Boundary terms in a cluster bound for the spinless t–V model on the diamond chain with flux π at n = 1/2

Spinless fermions move on an infinite one-dimensional lattice with sites A, B and C in each cell. Each cell's bonds, with the far end's cell offset in brackets, are A–B, A–C, B–A(1), with t = 1; C–A(1), with t = −1. Coordination numbers are 4 for A, and 2 for B and C.

  H = Σ_bonds [−t T_ij + V q_i q_j],

with T_ij = c†_i c_j + h.c. and q_i = n_i − ½. Here V = 1. There are n = 1/2 fermions per site, or 3/2 per cell, and e is the ground-state energy per site.

Take the cluster A0 B0 C0 A1 B1 C1, with sites numbered 1 to 6 in that order. Sites are named by position, so B1 is site B of cell 1. Which equalities between the means of equivalent operators raise its lower bound on e most, once the weights of H's own terms are optimized?

Bounds are rounded outwards (lower ones down, upper ones up). Gaps and percentages come from the printed numbers.

Averaging a ground state over the lattice's symmetries keeps its energy and gives equivalent terms equal means. The equivalent sites are B ~ C. Symmetries may change signs of c, so within a type a hopping on a bond of opposite t counts with a minus sign. So if a cluster operator h has the same total coefficient, for each type of term, as one cell of H, then 3e = ⟨h⟩, which is at least the lowest level λ of h over all sectors of particle number. Particle–hole symmetry makes a chemical potential unnecessary. A cluster's means refer to the lowest state of h, or to a mixture if there are several. The cluster has the bonds 12 13 24 34 45 46. Equal weights give
  h = −(2/3)(T_12 + T_13 + T_24 + T_45 + T_46) + (2/3) T_34 + (2/3)(q_1 q_2 + q_1 q_3 + q_2 q_4 + q_3 q_4 + q_4 q_5 + q_4 q_6),
and e ≥ −0.89233. The largest sector has 20 states. Some of the means that should agree are (uncertified)
  T_12 0.694, T_13 0.694, T_24 0.479, −T_34 0.479, T_45 0.481, T_46 0.481;
  q_1 q_2 −0.147, q_1 q_3 −0.147, q_2 q_4 −0.096, q_3 q_4 −0.096, q_4 q_5 −0.111, q_4 q_6 −0.111.
The optimized weights round to
  h = −0.06 T_12 − 0.06 T_13 − 0.87 T_24 + 0.87 T_34 − 2.14(T_45 + T_46)/2 − 0.05 q_1 q_2 − 0.05 q_1 q_3 + 1.57 q_2 q_4 + 1.57 q_3 q_4 + 0.96(q_4 q_5 + q_4 q_6)/2.
With 0, 1, 2, … fermions the lowest levels are about 1.00, −2.364, −2.362, −2.31, −2.362, −2.364, 1.00. The proved minimum gives e ≥ −2.36422/3 ≥ −0.78808. A separate certificate, not shown, has less rounded coefficients, and its own minimum over all particle numbers gives −0.78758.

Upper bounds come from trial states. Uncorrelated sites, filled at random, have energy 0. A Hartree–Fock state in a quadrupled cell (densities that differ by up to 0.58 on equivalent sites) gives e ≤ −0.75498. Matrix-product states of bond dimension 16, 40 and 100 give e ≤ −0.76079, −0.76279 and −0.77040. A gap is the distance from a lower bound to −0.77040, relative to the energy 0.77040 gained over the uncorrelated sites.

If operators F and G are equivalent in the lattice, a multiple of F − G may be added to h, and the best one forces ⟨F⟩ = ⟨G⟩. The sign changes can also make a mean vanish. Such operators are left out here, although forcing them to zero may gain more than any of these relations. For the five types of operator whose means disagree most, among simple ones on up to three orbitals, imposing just the most violated relation gives
  −q_6 T_23 − q_2 T_56, with mean 0.045: e ≥ −0.78466;
  −q_5 T_26 − q_2 T_35, with mean 0.042: e ≥ −0.78529;
  −q_6 T_25 − q_2 T_36, with mean 0.042: e ≥ −0.78529;
  q_5 q_6 − q_2 q_3, with mean 0.041: e ≥ −0.78377;
  q_4 T_56 − q_1 T_23, with mean 0.017: e ≥ −0.78543.
Each step below makes such trials and keeps the best, reoptimizing all coefficients. An arrow is a translation, and ~ another symmetry.
step | F | G | their sites | ⟨F⟩, ⟨G⟩ before | both after | lower bound | its rise as a share of the starting gap
1 | q_5 q_6 | q_2 q_3 | B1 C1 → B0 C0 | 0.163, 0.122 | 0.118 | −0.78377 | 22%
2 | q_4 T_56 | q_1 T_23 | A1 B1 C1 → A0 B0 C0 | −0.091, −0.109 | −0.096 | −0.78198 | 10%
3 | q_1 T_23 | −q_4 T_23 | A0 B0 C0 ~ A1 B0 C0 | −0.096, −0.100 | −0.099 | −0.78151 | 2.7%

At step 3 the largest mismatch, 0.016 between −q_5 T_23 and q_3 T_56, would have gained 0.00010, against 0.00047 for the one kept.

Optimizing the weights of H's terms imposes 10 relations and gives −0.78758. Whole families add to that:
family | more relations | lower bound | share of that gap closed
+ q_k T_ij | 17 | −0.78151 | 35%
+ q_i q_j | 4 | −0.78377 | 22%
+ the families on up to two orbitals together | 5 | −0.78377 | 22%
+ the families on up to three orbitals together | 22 | −0.78151 | 35%
The single families' largest mismatches at the optimized weights are −q_5 T_23 −0.022 against q_2 T_56 −0.067; q_5 q_6 0.163 against q_2 q_3 0.122.
The family T_ij, with one relation, gains next to nothing alone and has no row. The last row took 0.1 s from a warm start, and the three chosen relations reach 100% of its gain over their starting point.

The gap 0.01111 of the best bound splits among the terms of H by the difference of their uncertified means (each T as on the first bond of its type):
term | coefficient per site | mean in the bound | in the best trial state | part of the gap
T_ij | −4/3 | 0.4743 | 0.4837 | −0.0125
q_i q_j | 4/3 | −0.1118 | −0.0941 | 0.0236

Result: −0.78151 ≤ e ≤ −0.77040, a gap of 1.4%. The lower bound comes from step 3, by a separate certificate that is not shown. The best mean-field energy found, −0.75498, is too high by 0.01542 to 0.02653.